Building Bazley's bound for ¹Σ⁺, ³Σ⁺, ³Π and ¹Π in BeHe⁴⁺ at R = 0.8 bohr

Two electrons move in the continuum around fixed nuclei: Be and He are a distance R apart, where R = 0.8. In atomic units Ĥ = h₁ + h₂ + 1/r₁₂, with h = −∇²/2 − 4/r_Be − 2/r_He. Energies omit the nuclear repulsion, 8/0.8 = 10. The point group is C∞v, of whose rotations about the z axis only multiples of 45° are used to sort the states. In each of the sectors ¹Σ⁺ (totally symmetric), ³Σ⁺, ³Π (transforming like x) and ¹Π, the levels are E₀ ≤ E₁ ≤ …, with each multiplet counted once. Which configurations carry the lower bound on E₀?

Bounds are rounded outwards (lower ones down, upper ones up). Gaps and percentages come from the printed numbers.

The states of h below −0.89 are counted by the eigenvalues above 1 of its Birman–Schwinger kernel. Expanding that in 1300 Sturmians, with a bound on the rest, shows that eigenvalue number 31 is at most 0.928, so there are only 30: 10×σ + 6×π + 3×δ + φ. Gaussian orbitals |i⟩ approximate those, and 7×σ + 4×π + δ more, marked °, allow for correlation. Bounds on their residuals prove h ≥ Σ eᵢ|i⟩⟨i| − 0.89(1 − P), where P projects on all 47. These are the main ones used below, with their radius about the centre of charge, their mean inverse distance from each kind of centre (which shows where they sit) and their e:

orbital | √⟨r²⟩ | ⟨1/r_Be⟩ | ⟨1/r_He⟩ | e
1σ | 0.484 | 3.92 | 1.39 | −10.601
2σ | 0.826 | 1.50 | 2.39 | −5.542
1π | 1.09 | 1.19 | 1.01 | −3.791
3σ | 1.45 | 1.12 | 0.72 | −3.304
4σ | 2.1 | 0.65 | 0.81 | −2.201
2π | 1.8 | 0.68 | 0.70 | −2.043
3π | 2.5 | 0.57 | 0.52 | −1.787
6σ | 2.9 | 0.54 | 0.41 | −1.614
7σ | 3.9 | 0.37 | 0.42 | −1.199
6π | 4.4 | 0.33 | 0.31 | −1.035
10σ | 5.0 | 0.32 | 0.26 | −0.955
12σ° | 2.3 | 1.03 | 1.80 | −0.401
7π° | 2.8 | 0.79 | 0.61 | −0.401
13σ° | 2.7 | 0.99 | 0.90 | −0.192
8π° | 1.8 | 1.03 | 1.56 | −0.084
10π° | 0.82 | 2.86 | 1.19 | 4.915
15σ° | 0.80 | 2.13 | 2.81 | 4.984
17σ° | 0.72 | 6.69 | 1.24 | 7.607

Without repulsion a configuration has its bare energy, the sum of its e. A state with an electron outside P is only known to lie above −10.601 − 0.89 = −11.491, a ceiling on every bound from these orbitals. Bazley's projection restores part of the repulsion: by Cauchy–Schwarz, 1/r₁₂ is at least the operator that is (Q r₁₂ Q)⁻¹ on a set Q of configurations and 0 elsewhere, so that replacement lowers every level. A bound is set either by an eigenvalue of the matrix inside Q or by something left outside. Q starts from the lowest configuration. Each later step adds the lowest one outside if that holds the bound down, and otherwise the one that gains most at that step. The first few give a certificate: with their bare energies D on a diagonal and a rounded matrix M ≥ Q r₁₂ Q, completing squares in D + M⁻¹ − x leaves as many negative ones as there are eigenvalues below x. That is done with the exact M⁻¹ and shown rounded, without terms under 0.0005, and rounding M and x can leave it a little below the table's row for the same configurations. The conclusions use each table's last row, and not these short certificates.

¹Σ⁺ has 17·18/2 (σ⊗σ) + 10·11/2 (π⊗π) + 4·5/2 (δ⊗δ) + 1·2/2 (φ⊗φ) = 219 configurations. From above, 256 correlated Gaussians give −18.9022, which leaves 2.2998 to recover from bare (1σ)².

added to Q | its bare energy | bound set by | E₀ ≥ | recovered
(1σ)² | −10.601 − 10.601 = −21.202 | Q's matrix | −19.405 | 78.1%
1σ 3σ | −10.601 − 3.304 = −13.905 | Q's matrix | −19.362 | 80.0%
1σ 2σ | −10.601 − 5.542 = −16.143 | Q's matrix | −19.327 | 81.5%
1σ 17σ° | −10.601 + 7.607 = −2.994 | Q's matrix | −19.291 | 83.1%
1σ 13σ° | −10.601 − 0.192 = −10.793 | Q's matrix | −19.276 | 83.7%
1σ 6σ | −10.601 − 1.614 = −12.215 | Q's matrix | −19.256 | 84.6%
1σ 10σ | −10.601 − 0.955 = −11.556 | Q's matrix | −19.236 | 85.5%
all 219 |  | Q's matrix | −19.030 | 94.4%

For the first three, with x = −19.33:

rows of M | rows of M⁻¹, to four decimals | diagonal of D + M⁻¹ − x
0.557  −0.141  −0.117 | 1.8914  0.1869  0.2321 | 0.0194
−0.141  1.329  0.079 | 0.1869  0.7749  −0.0442 | 6.1999
−0.117  0.079  0.890 | 0.2321  −0.0442  1.1580 | 4.3450

The quadratic form is about 6.200(v₂ + 0.030v₁ − 0.007v₃)² + 4.345(v₃ + 0.054v₁)² + 0.0012v₁². Outside Q nothing is below 1σ 4σ at −12.802, so E₀ ≥ −19.33, against the table's −19.327.

³Σ⁺ has 17·16/2 (σ⊗σ) + 10·9/2 (π⊗π) + 4·3/2 (δ⊗δ) = 187 configurations. From above, 256 correlated Gaussians give −15.0457, which leaves 1.0973 to recover from bare 1σ 2σ.

added to Q | its bare energy | bound set by | E₀ ≥ | recovered
1σ 2σ | −10.601 − 5.542 = −16.143 | Q's matrix | −15.169 | 88.8%
1σ 4σ | −10.601 − 2.201 = −12.802 | Q's matrix | −15.155 | 90.0%
2σ 3σ | −5.542 − 3.304 = −8.846 | Q's matrix | −15.146 | 90.9%
2σ 15σ° | −5.542 + 4.984 = −0.558 | Q's matrix | −15.139 | 91.5%
1σ 12σ° | −10.601 − 0.401 = −11.002 | Q's matrix | −15.133 | 92.0%
1σ 7σ | −10.601 − 1.199 = −11.800 | Q's matrix | −15.126 | 92.7%
1σ 15σ° | −10.601 + 4.984 = −5.617 | Q's matrix | −15.121 | 93.1%
all 187 |  | Q's matrix | −15.058 | 98.9%

For the first three, with x = −15.148:

rows of M | rows of M⁻¹, to four decimals | diagonal of D + M⁻¹ − x
1.028  −0.190  −0.140 | 0.9999  0.0895  0.0779 | 0.0049
−0.190  2.059  0.074 | 0.0895  0.4944  −0.0140 | 2.8404
−0.140  0.074  1.713 | 0.0779  −0.0140  0.5907 | 6.8927

The quadratic form is about 6.893(v₃ + 0.011v₁ − 0.002v₂)² + 2.840(v₂ + 0.032v₁)² + 0.0012v₁². Outside Q nothing is below 1σ 3σ at −13.905, so E₀ ≥ −15.148, against the table's −15.146.

³Π has 17·10 (σ⊗π) + 10·4 (π⊗δ) + 4·1 (δ⊗φ) = 214 configurations. From above, 256 correlated Gaussians give −13.3938, which leaves 0.9982 to recover from bare 1σ 1π.

added to Q | its bare energy | bound set by | E₀ ≥ | recovered
1σ 1π | −10.601 − 3.791 = −14.392 | Q's matrix | −13.512 | 88.2%
1σ 3π | −10.601 − 1.787 = −12.388 | Q's matrix | −13.491 | 90.3%
1σ 7π° | −10.601 − 0.401 = −11.002 | Q's matrix | −13.483 | 91.1%
1σ 6π | −10.601 − 1.035 = −11.636 | Q's matrix | −13.472 | 92.2%
1π 3σ | −3.791 − 3.304 = −7.095 | Q's matrix | −13.464 | 93.0%
1σ 10π° | −10.601 + 4.915 = −5.686 | Q's matrix | −13.458 | 93.6%
1σ 8π° | −10.601 − 0.084 = −10.685 | Q's matrix | −13.454 | 94.0%
all 214 |  | Q's matrix | −13.405 | 98.9%

For the first three, with x = −13.484:

rows of M | rows of M⁻¹, to four decimals | diagonal of D + M⁻¹ − x
1.136  −0.295  −0.130 | 0.9209  0.1251  0.0716 | 0.0129
−0.295  2.371  −0.347 | 0.1251  0.4484  0.0754 | 1.5444
−0.130  −0.347  2.279 | 0.0716  0.0754  0.4544 | 2.9364

The quadratic form is about 2.936(v₃ + 0.024v₁ + 0.026v₂)² + 1.542(v₂ + 0.080v₁)² + 0.0014v₁². Outside Q nothing is below 1σ 2π at −12.644, so E₀ ≥ −13.484, against the table's −13.483.

¹Π has 17·10 (σ⊗π) + 10·4 (π⊗δ) + 4·1 (δ⊗φ) = 214 configurations. From above, 256 correlated Gaussians give −13.2616, which leaves 1.1304 to recover from bare 1σ 1π.

added to Q | its bare energy | bound set by | E₀ ≥ | recovered
1σ 1π | −10.601 − 3.791 = −14.392 | Q's matrix | −13.438 | 84.4%
1σ 3π | −10.601 − 1.787 = −12.388 | Q's matrix | −13.407 | 87.1%
1σ 10π° | −10.601 + 4.915 = −5.686 | Q's matrix | −13.390 | 88.6%
1σ 7π° | −10.601 − 0.401 = −11.002 | Q's matrix | −13.369 | 90.5%
1σ 6π | −10.601 − 1.035 = −11.636 | Q's matrix | −13.346 | 92.5%
1σ 8π° | −10.601 − 0.084 = −10.685 | Q's matrix | −13.340 | 93.1%
1σ 2π | −10.601 − 2.043 = −12.644 | Q's matrix | −13.335 | 93.5%
all 214 |  | Q's matrix | −13.290 | 97.5%

For the first three, with x = −13.391:

rows of M | rows of M⁻¹, to four decimals | diagonal of D + M⁻¹ − x
1.048  −0.329  −0.111 | 1.0214  0.1513  0.1863 | 0.0204
−0.329  2.357  −0.110 | 0.1513  0.4498  0.0949 | 1.4528
−0.111  −0.110  0.698 | 0.1863  0.0949  1.4772 | 9.1822

The quadratic form is about 9.182(v₃ + 0.020v₁ + 0.010v₂)² + 1.452(v₂ + 0.103v₁)² + 0.0013v₁². Outside Q nothing is below 1σ 2π at −12.644, so E₀ ≥ −13.391, against the table's −13.390.

Taking out of the full Q every configuration with an orbital of one symmetry lowers the bounds by:

orbitals | ¹Σ⁺ | ³Σ⁺ | ³Π | ¹Π
σ | 2.172 (to bare (1σ)²) | 1.085 (to bare 1σ 2σ) | 0.987 (to bare 1σ 1π) | 1.102 (to bare 1σ 1π)
π | 0.073 | 0.011 | 0.987 (to bare 1σ 1π) | 1.102 (to bare 1σ 1π)
δ | 0.001 | under 0.001 | 0.011 | 0.021
φ | under 0.001 | unused | under 0.001 | under 0.001

The full bounds took 42 s. In the vector that attains each (uncertified), the slack comes from the projected repulsion and from replacing h by e. Those two parts reach from the unrounded bound up to that vector's own true energy, and so need not add up to the gap to the Gaussians' upper bound. That gap is also given relative to the ionization energy (the ion's ground energy, from a separate trial function, less this level's upper bound: −10.599 + 18.902 = 8.303 for ¹Σ⁺, −10.599 + 15.045 = 4.446 for ³Σ⁺, −10.599 + 13.393 = 2.794 for ³Π, −10.599 + 13.261 = 2.662 for ¹Π).

sector | leading weights | true − projected repulsion | ⟨h₁ + h₂⟩ − bare | gap
¹Σ⁺ | (1σ)² 0.986, 1σ 2σ 0.0064, 1σ 3σ 0.0034 | 2.2011 − 2.0692 = 0.1319 | 0.0073 | 0.1278 (1.5%)
³Σ⁺ | 1σ 2σ 0.994, 1σ 4σ 0.0024, 1σ 3σ 0.00068 | 1.0679 − 1.0594 = 0.0085 | 0.0052 | 0.0123 (0.28%)
³Π | 1σ 1π 0.980, 1σ 3π 0.013, 1σ 2π 0.0024 | 0.9467 − 0.9389 = 0.0078 | 0.0038 | 0.0112 (0.40%)
¹Π | 1σ 1π 0.961, 1σ 3π 0.025, 1σ 2π 0.0052 | 1.0374 − 1.0089 = 0.0285 | 0.0039 | 0.0284 (1.1%)